Ground state of 28 particles with the Yukawa repulsion exp(−2r)/r in a 2D Mexican-hat trap

28 identical classical particles move in 2 dimensions, each with the energy U = ρ⁴/4 − ρ² at distance ρ from the centre. Each of the 378 pairs adds v = exp(−2r)/r, with r the straight-line distance. Enclose the lowest energy E₀ over all configurations.

Bounds are rounded outwards (lower ones down, upper ones up). Gaps come from the printed bounds.

The tangent in r² at r = 2.14 gives v ≥ 0.023545 − 0.003729r² (rounded outwards). As Σ_pairs r² ≤ 28 Σρ², each particle is left with U − 0.104412ρ² ≥ −1.2198, and E₀ ≥ −25.3. A regular 28-gon at ρ = 1.75 has the distances 0.392, 0.779, 1.156, 1.519, 1.862, 2.182, 2.475, 2.736, 2.964, 3.153, 3.304, 3.412, 3.478, 3.5. Unrounded, they give v = 1.165, 0.2704, 0.08570, 0.03159, 0.01296, 0.005830, 0.002863, 0.001535, 0.0008997, 0.0005784, 0.0004088, 0.0003185, 0.0002740, 0.0002605, with U = −0.71777, so E₀ ≤ 24.2.

The best of 600 numerical descents (one mirror line), with its particles grouped by ρ, and with distances and energies from the unrounded positions:
particles | ρ | azimuths φ (°) | nearest r | ΣU | Σv within
2 | 0.436 | 89 271 | 0.792 | −0.3622 | 0.2005
9 | 1.1 to 1.21 | 21 61 102 142 180 218 258 299 339 | 0.66 to 0.74 | −7.9752 | 2.7983
17 | 1.76 to 1.87 | 0 21 41 63 84 106 127 148 169 191 212 233 254 276 297 319 339 | 0.65 to 0.68 | −9.8392 | 7.8870
Pairs between rows add 1.9960 (1 with 2), 0.6330 (1 with 3), 9.3672 (2 with 3). The total, verified and rounded up, gives E₀ ≤ 4.706.

Let K(x, x′) = Σ_m K_m(ρ, ρ′) cos m(φ − φ′). If each K_m is a positive semidefinite form in a few functions of ρ, then Σ_ij K, with i = j included, is a sum of squares. Subtracting it and sharing the one-body terms among the pairs gives E₀ ≥ 378 min [v − 2K(x, x′) + W(x) + W(x′)] with W = [U − K(x, x)]/27. With functions adapted to the trial configuration above, a semidefinite program picks K at sampled positions, and the minimum is then bounded rigorously on small cells, and far out by the growth of U. Its dual, the relaxed optimum, is a pair distribution that no configuration need have. The table gives its (uncertified) particle count and mean ρ in zones cut midway between the rows above. Gaps are relative to 28a|v′(a)| = 25.5, with a = 0.671 the median nearest distance.
functions for m = 0, 1, … | relaxed optimum | lower bound | gap | seconds
4 2 2 1 1 | 1.46 at 0.59, 0.22 at 0.99, 26.32 at 1.64 | −10.1 | 58% | 8.3
5 3 3 2 2 1 1 1 | 1.09 at 0.44, 5.08 at 1.07, 21.83 at 1.71 | −1.44 | 24% | 9.0
6 5 4 4 3 3 3 2 2 1 1 1 | 1.2 at 0.35, 8.5 at 1.1, 18.3 at 1.79 | 3.44 | 5.0% | 8.9
8 7 6 6 5 5 4 4 4 3 3 3 2 2 2 1 1 1 | 2.04 at 0.47, 9.45 at 1.18, 16.51 at 1.82 | 4.540 | 0.65% | 20
11 9 9 8 8 7 7 6 6 6 5 5 5 4 4 3 3 3 2 2 2 1 1 1 1 | 1.99 at 0.44, 9.49 at 1.17, 16.52 at 1.82 | 4.588 | 0.46% | 72

A harmonic costs nothing on a thin ring where its own sum vanishes. On the trial's largest row, the unrounded angles give Σ_ij cos m(φ − φ′) = 0.01, 0.01, 2×10⁻⁵, 6×10⁻⁶, 0.0001, 0.0001, 0.0003, 0.04, 0.04, 0.001, 2×10⁻⁵, 0.0009, 3×10⁻⁵, 0.01 for m = 1 to 14. Of the best kernel's gap of 0.118 (with shares from unrounded values), 14% is the trial's Σ_ij K, led by m = 0 (8%). Passing from sampled positions to whole cells loses 66%, and the rest is pairs above the minimum.

The number n of particles with ρ < 1.5 is 11 in the trial and 11.48 in the best kernel's relaxed optimum. Once n is fixed, pairs with two, one or no particles there can have separate minima. For n = 11 a new kernel gives 55 × 0.009791 + 187 × 0.01198 + 136 × 0.013515 ≥ 4.616. One more kernel is made for n = 0 to 10 together and one for n = 12 to 28 together (243 s in all), and each n takes the best bound from any kernel, the earlier ones included:
n | E, at least
0 to 8 | 4.919
9 | 4.812
10 | 4.704
11 | 4.616
12 | 4.612
13 | 4.656
14 | 4.699
15 to 28 | 4.743
Bounds above 4.706 rule out all but n = 10 to 14 for a ground state. In all, 4.612 ≤ E₀ ≤ 4.706, a gap of 0.37% against the tangent's 118%.